Sharing the kinetic energy among the terms of the potential 4 ln r + 2r^(3/2) + r⁶ in two dimensions

In the continuum in two dimensions, H = −∇² + V(r) (ħ = 1, mass ½), with V(r) = 4 ln r + 2r^(3/2) + r⁶. Bound the lowest level E for |m| = 1, |m| = 2 and |m| = 4 by splitting H into three one-term problems. Errors, in brackets, are relative to the kinetic energy.

Bounds are rounded outwards (lower ones down, upper ones up), and the scaled levels ε are rounded down. Errors come from the printed numbers.

Give each term a share x of T = −∇². The lowest level of a sum is at least the sum of the lowest levels, which by scaling are 4[ε − ½ ln(4/x)] for 4 ln r, 2^(4/7) x^(3/7) ε for 2r^(3/2) and x^(3/4) ε for r⁶. Each ε is the level for coefficients of unit size. It depends on λ, where the centrifugal term is (λ² − ¼)/r². Validated node counts bound ε from below. The best shares make ⟨T⟩ equal in the pieces' own ground states. Next, λ²/r² can have its own shares y, so that a piece's kinetic part is proportional to x(−d²/dr² − 1/(4r²)) + yλ²/r², and its own λ is λ√(y/x). The best y make the pieces agree on ⟨1/r²⟩ too. Moments are uncertified, as is a piece's slack, which is its energy in the true state minus its lowest level. Errors are measured from the middle of the true level's interval.

For |m| = 1, λ = 1, and the true level has 6.9073 < E < 6.9074, ⟨T⟩ ≈ 5.81 and ⟨1/r²⟩ ≈ 2.88. With ε = 1.38618, 3.49335 and 6.29849, equal shares give 0.5749 + 3.2417 + 2.7631, or E ≥ 6.57 (5.8%), and ⟨T⟩ ≈ 6.00, 4.17 and 6.22. Shares 0.349, 0.191 and 0.46 give 0.667 + 2.553 + 3.518, or E ≥ 6.73 (3.1%), with ⟨T⟩ ≈ 5.73, 5.73 and 5.74, and ⟨1/r²⟩ ≈ 3.32, 2.95 and 2.51. With both kinds of share:
term | x | y | own λ | ε | level | ⟨1/r²⟩ | share of slack
4 ln r | 0.24 | 0.451 | 1.3708 | 1.5812 | 0.6980 | 2.91 | 55%
2r^(3/2) | 0.18 | 0.197 | 1.0462 | 3.56432 | 2.5399 | 2.90 | 11%
r⁶ | 0.58 | 0.352 | 0.77904 | 5.40559 | 3.5926 | 2.90 | 34%
This sums to E ≥ 6.830 (1.3%), so y removes 56% of the error. The radial function r exp(−½(r/b)²) has ⟨H⟩ ≈ 2/b² + 0.845569 + 4 ln b + 3.21672b^(3/2) + 24b⁶. At b = 0.583 that is 5.8843 − 1.3127 + 1.4319 + 0.9424, so E ≤ 6.946 (0.67%). The radial function r exp(−½(r/b)^2.2) has ⟨H⟩ ≈ 2.3805/b² + 0.542373 + 4 ln b + 2.83945b^(3/2) + 13.2355b⁶. At b = 0.64 that is 5.8118 − 1.2428 + 1.4538 + 0.9095, so E ≤ 6.933 (0.44%).

For |m| = 2, λ = 2, and the true level has 12.6824 < E < 12.6825, ⟨T⟩ ≈ 9.18 and ⟨1/r²⟩ ≈ 1.47. With ε = 1.84437, 4.98674 and 10.8219, equal shares give 2.408 + 4.628 + 4.747, or E ≥ 11.78 (9.8%), and ⟨T⟩ ≈ 6.00, 5.95 and 10.7. Shares 0.219, 0.157 and 0.624 give 1.568 + 3.351 + 7.598, or E ≥ 12.51 (1.9%), with ⟨T⟩ ≈ 9.13, 9.15 and 9.13, and ⟨1/r²⟩ ≈ 1.68, 1.56 and 1.38. With both kinds of share:
term | x | y | own λ | ε | level | ⟨1/r²⟩
4 ln r | 0.11 | 0.276 | 3.1680 | 2.20208 | 1.6212 | 1.48
2r^(3/2) | 0.12 | 0.175 | 2.4152 | 5.58445 | 3.3447 | 1.47
r⁶ | 0.77 | 0.549 | 1.6888 | 9.33371 | 7.6722 | 1.48
This sums to E ≥ 12.638 (0.48%), so y removes 74% of the error. The radial function r² exp(−½(r/b)^2.4) has ⟨H⟩ ≈ 4.34619/b² + 1.17193 + 4 ln b + 3.38717b^(3/2) + 18.0541b⁶. At b = 0.688 that is 9.1819 − 0.3239 + 1.9329 + 1.9147, so E ≤ 12.706 (0.26%).

For |m| = 4, λ = 4, and the true level has 25.2064 < E < 25.2065, ⟨T⟩ ≈ 17.5 and ⟨1/r²⟩ ≈ 0.836. With ε = 2.39627, 7.78024 and 21.9019, equal shares give 4.62 + 7.22 + 9.61, or E ≥ 21.4 (22%), and ⟨T⟩ ≈ 6.00, 9.28 and 21.6. Shares 0.114, 0.11 and 0.776 give 2.469 + 4.489 + 18.108, or E ≥ 25.06 (0.84%), with ⟨T⟩ ≈ 17.5, 17.5 and 17.5, and ⟨1/r²⟩ ≈ 0.931, 0.885 and 0.818. With both kinds of share:
term | x | y | own λ | ε | level | ⟨1/r²⟩
4 ln r | 0.045 | 0.135 | 6.9282 | 2.87959 | 2.5436 | 0.840
2r^(3/2) | 0.071 | 0.123 | 5.2648 | 9.45963 | 4.5245 | 0.836
r⁶ | 0.884 | 0.742 | 3.6647 | 19.8746 | 18.1191 | 0.837
This sums to E ≥ 25.187 (0.11%), so y removes 87% of the error. The radial function r⁴ exp(−½(r/b)^2.6) has ⟨H⟩ ≈ 9.18314/b² + 1.86381 + 4 ln b + 4.21592b^(3/2) + 31.506b⁶. At b = 0.724 that is 17.5192 + 0.5720 + 2.5972 + 4.5376, so E ≤ 25.226 (0.11%).